Replacing the long-range repulsion in a C₁₂H₁₂ hydrocarbon with one hexagon by a short-range lower bound

The molecule is C₁₂H₁₂, with the SMILES C=Cc1cccc(C=C)c1C=C. Its 12 carbons, numbered in that order, have one π orbital each, and the 12 bonds are 1–2–…–9, 10–11–12, 3–10 and 7–10. The Hamiltonian is H = −t Σ hᵢⱼ + U Σ nᵢ↑nᵢ↓ + Σ Vᵢⱼ(nᵢ − 1)(nⱼ − 1), where hᵢⱼ = Σσ (c†ᵢσ cⱼσ + h.c.) hops along a bond. Here t = 2.4 eV and U = 8 eV. The geometry is idealized as flat, with bonds of 1.4 Å, regular rings, radial bonds from the rings and 120° angles in the chains; 1–2–3–10, 10–7–8–9 and 3–10–11–12 are trans. The last sum has each pair of atoms once. At r Å apart, Vᵢⱼ is the screened form U/(2√(1 + 0.6117r²)) rounded to 0.01 eV, which at the shortest distances gives 2.70 eV at 1.40 Å, 1.87 eV at 2.42 Å and 1.66 eV at 2.80 Å.

E₀ is the lowest energy of this finite Pariser–Parr–Pople model with 12 π electrons. How much of the repulsion can a short-range model keep, while staying below it as an operator?

Bounds are rounded outwards (lower ones down, upper ones up), and the uniform repulsion W is rounded down. Errors come from the printed numbers.

Up to one-body terms the repulsion is ½Σᵢⱼ Vᵢⱼnᵢnⱼ, with Vᵢᵢ = U. Some of its rows are:
atom 1: 8.00, 2.70, 1.87, 1.66, 1.16, 0.98, 1.02, 0.82, 0.69, 1.31, 1.16, 0.89
atom 2: 2.70, 8.00, 2.70, 1.87, 1.31, 1.16, 1.31, 1.02, 0.82, 1.87, 1.66, 1.16
atom 3: 1.87, 2.70, 8.00, 2.70, 1.87, 1.66, 1.87, 1.31, 1.02, 2.70, 1.87, 1.31
atom 4: 1.66, 1.87, 2.70, 8.00, 2.70, 1.87, 1.66, 1.16, 0.98, 1.87, 1.31, 1.02
atom 5: 1.16, 1.31, 1.87, 2.70, 8.00, 2.70, 1.87, 1.31, 1.16, 1.66, 1.16, 0.98
atom 6: 0.98, 1.16, 1.66, 1.87, 2.70, 8.00, 2.70, 1.87, 1.66, 1.87, 1.31, 1.16

Put xᵢ = nᵢ − 1, so that Σxᵢ = 0; all eigenvalues below are on such neutral vectors. If V − W is positive semidefinite on them, dropping ½x·(V − W)x can only lower the energy. This is Onsager's argument, and it leaves the repulsion W and a one-body potential. The simpler model's ground state, tried in the full H, also gives an upper bound. A uniform on-site W can be as large as V's least eigenvalue, 4.571 eV, whose charge pattern is (0.09, −0.21, 0.45, −0.28, 0.23, −0.28, 0.44, −0.18, 0.08, −0.50, 0.23, −0.06). With W = 4.57 eV, the dropped term's mean in H's numerical ground state is spread over V's eigenvectors as follows.

eigenvalue v | ⟨x²⟩ along it | ½(v − 4.57)⟨x²⟩
4.571 | 0.6296 | 0.0003
4.777 | 0.5213 | 0.054
4.884 | 0.5188 | 0.081
5.046 | 0.4918 | 0.117
5.302 | 0.4707 | 0.172
5.458 | 0.4645 | 0.206
6.192 | 0.2336 | 0.189
6.602 | 0.2362 | 0.240
7.662 | 0.1021 | 0.158
8.980 | 0.0987 | 0.218
10.297 | 0.0756 | 0.216

A small semidefinite program then chooses, for each of three ranges, a W that is positive semidefinite on neutral vectors and makes that mean nearly least, and V − W ⪰ 0 is checked exactly after rounding. The longest-ranged W is not shown. The table has each entry where some W isn't 0.

atom or pair | V | W on-site | W up to one bond
1 | 8.00 | 5.82 | 6.34
2 | 8.00 | 4.25 | 5.70
3 | 8.00 | 4.55 | 5.28
4 | 8.00 | 4.40 | 5.60
5 | 8.00 | 4.96 | 6.02
6 | 8.00 | 4.43 | 5.58
7 | 8.00 | 4.45 | 5.36
8 | 8.00 | 4.56 | 5.56
9 | 8.00 | 5.67 | 6.28
10 | 8.00 | 4.42 | 5.24
11 | 8.00 | 4.49 | 5.81
12 | 8.00 | 5.54 | 5.81
1–2 | 2.70 | 0 | 0.84
2–3 | 2.70 | 0 | 0.41
3–4 | 2.70 | 0 | 0.42
3–10 | 2.70 | 0 | 0.39
4–5 | 2.70 | 0 | 0.70
5–6 | 2.70 | 0 | 0.74
6–7 | 2.70 | 0 | 0.40
7–8 | 2.70 | 0 | 0.47
7–10 | 2.70 | 0 | 0.44
8–9 | 2.70 | 0 | 0.74
10–11 | 2.70 | 0 | 0.41
11–12 | 2.70 | 0 | 0.80

Each interacting model's energy is certified by Barta's inequality in Lieb's cone of spin-reflection-positive states, in about 12 s. The best determinant found, which breaks spin symmetry with |n↑ − n↓| up to 0.58, gives −20.701 eV, which is 2.642 eV above the last row's upper bound. Errors are measured from that bound, as shares of this correlation energy.

W | largest eigenvalue of V − W | dropped term's mean in H's state | Σ⟨nᵢ↑nᵢ↓⟩ in the simpler model | E₀ ≥ | E₀ ≤ | lower bound's error
none (Hartree) | 10.30 | 10.434 | 3.00 | −36.731 | −20.350 | 507%
uniform on-site | 5.73 | 1.651 | 2.09 | −25.118 | −23.208 | 67%
on-site | 5.46 | 1.318 | 2.04 | −24.755 | −23.240 | 53%
up to one bond | 3.64 | 0.573 | 1.98 | −23.938 | −23.321 | 23%
up to two bonds | 3.41 | 0.360 | 1.96 | −23.717 | −23.329 | 14%
all of V | 0.00 | 0.000 | 1.92 | −23.344 | −23.343 | –

Cutting V off in the fluctuations x, while keeping the one-body potential, isn't safe. Taking U alone or U and the bonds' Vᵢⱼ as W leaves least eigenvalues of −3.43 and −4.00 eV in V − W, and gives energies of about −19.022 and −23.213 eV, both above E₀.